Hydrogen at the focus of a hard half spheroid

Let r₁ and r₂ be the distances from z = −2 and z = 2 on the axis. An electron is kept to r₁ + r₂ < 12 and z > 0, with ψ = 0 on the boundary and H = −½∇² − 1/r₂, in atomic units. Enclose E, the lowest level with L_z = 2, in the 3D continuum.

Bounds are rounded outwards (lower ones down, upper ones up), as are the least and greatest ratios before they are added. Gaps come from the printed numbers.

Removing the wall gives E ≥ −1/18. The ball of radius 2 about the nucleus fits inside, so a local-energy bound in it gives E ≤ 3.328. The ball of radius 6 contains the cavity, so a local-energy bound in it gives E ≥ 0.18034.

With ξ, η = (r₁ ± r₂)/4 and ψ = (x + iy)² f(ξ)g(η), 2r₁r₂(H − ε)ψ/ψ = α(ξ) + β(η), where
  αf = (1 − ξ²)f″ − 6ξf′ − (8εξ² + 4ξ)f,
  βg = (η² − 1)g″ + 6ηg′ + (8εη² − 4η)g.
For positive f and g that vanish at the wall, min α + min β ≥ 0 proves E ≥ ε, and max α + max β ≤ 0 proves E ≤ ε, since (H − ε)ψ/ψ then has one sign (Barta). Put ξ = 1 + 2t in f and η = 1 − t in g, with derivatives in t from now on. When a quotient's numerator and denominator are expanded in t^j(1 − t)^(n − j), it is a weighted mean of the ratios of their coefficients.

At ε = 0.38:
  αf = −(t + t²)f″ − (3 + 6t)f′ − (7.04 + 20.16t + 12.16t²)f, and a finite α needs f″(1) = −(9/2)f′(1),
  f = (1 − t)(36 + 2t − 56t² + 37t³ − 7t⁴) = 36 − 34t − 58t² + 93t³ − 44t⁴ + 7t⁵,
  α = (−151.44 + 30.16t + 103.16t² − 144.84t³ + 334.32t⁴ − 308.8t⁵ + 85.12t⁶)/(36 + 2t − 56t² + 37t³ − 7t⁴),
  with ratios −151.44/36 ≈ −4.207, −878.48/218 ≈ −4.030, −2017.64/494 ≈ −4.084, −2459.4/553 ≈ −4.447, −1451.24/328 ≈ −4.425, −419.88/99 ≈ −4.241, −52.32/12 ≈ −4.360.
  βg = −(2t − t²)g″ − (6 − 6t)g′ − (0.96 + 2.08t − 3.04t²)g, and a finite β needs g″(1) = 0,
  g = (1 − t)(19 − 3t² + 2t³) = 19 − 19t − 3t² + 5t³ − 2t⁴,
  β = (95.76 + 8.48t − 83.36t² + 76.32t³ − 13.28t⁴ + 6.08t⁵)/(19 − 3t² + 2t³),
  with ratios 95.76/19 ≈ 5.040, 487.28/95 ≈ 5.129, 908.16/187 ≈ 4.856, 834.72/183 ≈ 4.561, 402/90 ≈ 4.467, 90/18 ≈ 5.000.
Since −4.45 + 4.46 > 0, E ≥ 0.38.

At ε = 0.42:
  αf = −(t + t²)f″ − (3 + 6t)f′ − (7.36 + 21.44t + 13.44t²)f,
  f = (1 − t)(31 + 15t − 67t² + 40t³ − 7t⁴) = 31 − 16t − 82t² + 107t³ − 47t⁴ + 7t⁵,
  α = (−180.16 + 24.96t + 97.88t² − 156.52t³ + 444.4t⁴ − 387.52t⁵ + 94.08t⁶)/(31 + 15t − 67t² + 40t³ − 7t⁴),
  with ratios −180.16/31 ≈ −5.812, −1056/201 ≈ −5.254, −2479.72/473 ≈ −5.243, −3118.6/542 ≈ −5.754, −1890.68/326 ≈ −5.800, −532.92/99 ≈ −5.383, −62.88/12 ≈ −5.240.
  βg = −(2t − t²)g″ − (6 − 6t)g′ − (0.64 + 2.72t − 3.36t²)g,
  g = (1 − t)(6 + t − 2t² + t³) = 6 − 5t − 3t² + 3t³ − t⁴,
  β = (26.16 + 31.04t − 65.28t² + 44.16t³ − 9.44t⁴ + 3.36t⁵)/(6 + t − 2t² + t³),
  with ratios 26.16/6 ≈ 4.360, 161.84/31 ≈ 5.221, 320.48/62 ≈ 5.169, 296.16/61 ≈ 4.855, 138/30 ≈ 4.600, 30/6 ≈ 5.000.
Since −5.24 + 5.23 < 0, E ≤ 0.42.

Polynomials fitted to flatten α and β do better, and are checked exactly. Numerical solutions guide the fits and each ε. The ranges are taken at ε ≈ E, and gaps are relative to the rise 0.456 above the free level. Degrees 2 and 3 gave no enclosure.
degree | range of α | range of β | lower | upper | relative gap | seconds
4 | 1.1 | 0.28 | 0.377 | 0.427 | 0.11 | 0.1
6 | 0.021 | 0.017 | 0.3994 | 0.4008 | 0.0031 | 0.1
8 | 4.8e-4 | 8.9e-4 | 0.400066 | 0.400115 | 1.1e-4 | 0.2
11 | 1.7e-6 | 9.0e-6 | 0.40009017 | 0.40009056 | 8.6e-7 | 0.2
15 | 2.5e-9 | 1.6e-8 | 0.40009036148 | 0.40009036214 | 1.4e-9 | 0.3
α and β approach the separation constants −4.879 and 4.879 (uncertified).

Scaling the wall and both foci together:
focus's z | lower | upper
1.4 | 1.026045 | 1.026046
1.8 | 0.536496 | 0.536497
2 | 0.400090 | 0.400091
2.8 | 0.132399 | 0.132400